Quantum Max Cut on a triangulated polyhedron with 9 vertices

On 9 qubits, hᵢⱼ = (1 − SWAPᵢⱼ)/2 projects on a singlet. Bound the top eigenvalue λ of Σ hᵢⱼ over the 21 edges 1–2, 1–3, 1–4, 1–5, 2–3, 2–5, 2–6, 3–4, 3–6, 4–5, 4–6, 4–7, 4–8, 5–6, 5–8, 5–9, 6–7, 6–9, 7–8, 7–9, 8–9.

Bounds are rounded outwards (lower ones down, upper ones up). Percentages come from the printed bounds, and the share of λ that the matching achieves is rounded down.

Any state's score bounds λ from below. A maximum cut, {1,2,4,6,8,9} | {3,5,7}, misses 1–2, 1–4, 2–6, 4–6, 4–8, 6–9, 8–9, and scores 14/2 as a product state. Singlets on the matching 1–3, 4–8, 5–9, 6–7 leave 1/4 on the other edges, and score 4 + 17/4 = 8.25.

From above, a star of d edges has Σh ≤ (d+1)/2, so the positive parts of 2⟨h⟩ − 1 form a fractional matching. Its dual, yᵢ + yⱼ ≥ 1 with y = 1/2 on every vertex, gives λ ≤ (21 + 4.5)/2 = 12.75.

Squares of Hermitian operators are nonnegative, and expand by h² = h and {hᵢⱼ, hᵢₖ} = (hᵢⱼ + hᵢₖ − hⱼₖ)/2. Images are under the 12 symmetries generated by (2 3)(4 5)(7 9), (1 2 3)(4 5 6)(7 8 9) and (1 7)(2 9)(3 8)(5 6).
  (3 − (h₁₄ + h₃₄ + h₄₅ + h₄₆ + h₄₇ + h₄₈))² ≤ 9 − 2.5(h₁₄ + h₃₄ + h₄₅ + h₄₆ + h₄₇ + h₄₈) − 0.5(h₁₃ + h₁₅ + h₃₆ + h₅₆ + h₅₈ + h₆₇ + h₇₈) (non-edges dropped), weight 12, 3 images
  (3 − 2(h₁₂ + h₁₃ + h₂₃))² = 9 − 6(h₁₂ + h₁₃ + h₂₃), weight 5, 2 images
  (3 − 2(h₁₂ + h₁₅ + h₂₅))² = 9 − 6(h₁₂ + h₁₅ + h₂₅), weight 5, 6 images
The weighted sum is ≥ 0, with constant 3×12×9 + 2×5×9 + 6×5×9 = 684. Dropping non-edges, each coefficient of −h should reach 66:
  1–2, 1–3, 2–3, 7–8, 7–9, 8–9: 12×0.5 + 2×5×6 = 66
  12 edges like 1–4: 12×2.5 + 12×0.5 + 5×6 = 66
  4–5, 4–6, 5–6: 2×12×2.5 + 12×0.5 = 66
So λ ≤ 684/66 < 10.3637.

Diagonalization certifies 9.61234 ≤ λ ≤ 9.61235. Measured from the lower end, the stars are 33% off and these squares 7.8%. At level k of a hierarchy, a semidefinite program finds the best sum of squares of degree-k polynomials in Paulis or swaps:
  Pauli level 1 (6 moments): λ ≤ 13.1251, 37% off
  swap level 1 (48 moments): λ ≤ 9.9075, 3.1% off
  Pauli level 2 (48 moments): λ ≤ 9.8826, 2.8% off
  swap level 1 plus products of two edges (182 moments, 0.4 s): λ ≤ 9.61235, <0.001% off

Uncertified ⟨h⟩ at swap level 1 (in brackets, one of several top eigenstates, symmetrized), for one edge of each symmetry class: 0.49 (0.48) on 1–2, 0.48 (0.45) on 1–4, 0.38 (0.44) on 4–5. The relaxation puts 12.350 on the 36 pairs within {1…9}, where a total spin ≥ 1/2 allows (9 − 1)(9 + 3)/8 = 12. That constraint alone gives 9.7765, closing 44% of the gap.

Total spin 9/2 scores 0. For each lower total spin S, the top eigenvalue, and its bound from swap level 1 with ⟨hS²⟩ = S(S+1)⟨h⟩ imposed:
  S = 7/2, irrep [8,1], dimension 9 − 1 = 8: x/2 ≈ 3.866, where x² − 12x + 33 = 0; bound 3.887
  S = 5/2, irrep [7,2], dimension 36 − 9 = 27: 6.659; bound 6.792
  S = 3/2, irrep [6,3], dimension 84 − 36 = 48: 8.547; bound 8.737
  S = 1/2, irrep [5,4], dimension 126 − 84 = 42: 9.612; bound 9.762
Only S = 1/2 has a bound reaching λ.

By the printed squares alone, the matching achieves 8.25/10.3637 ≥ 79.6% of λ.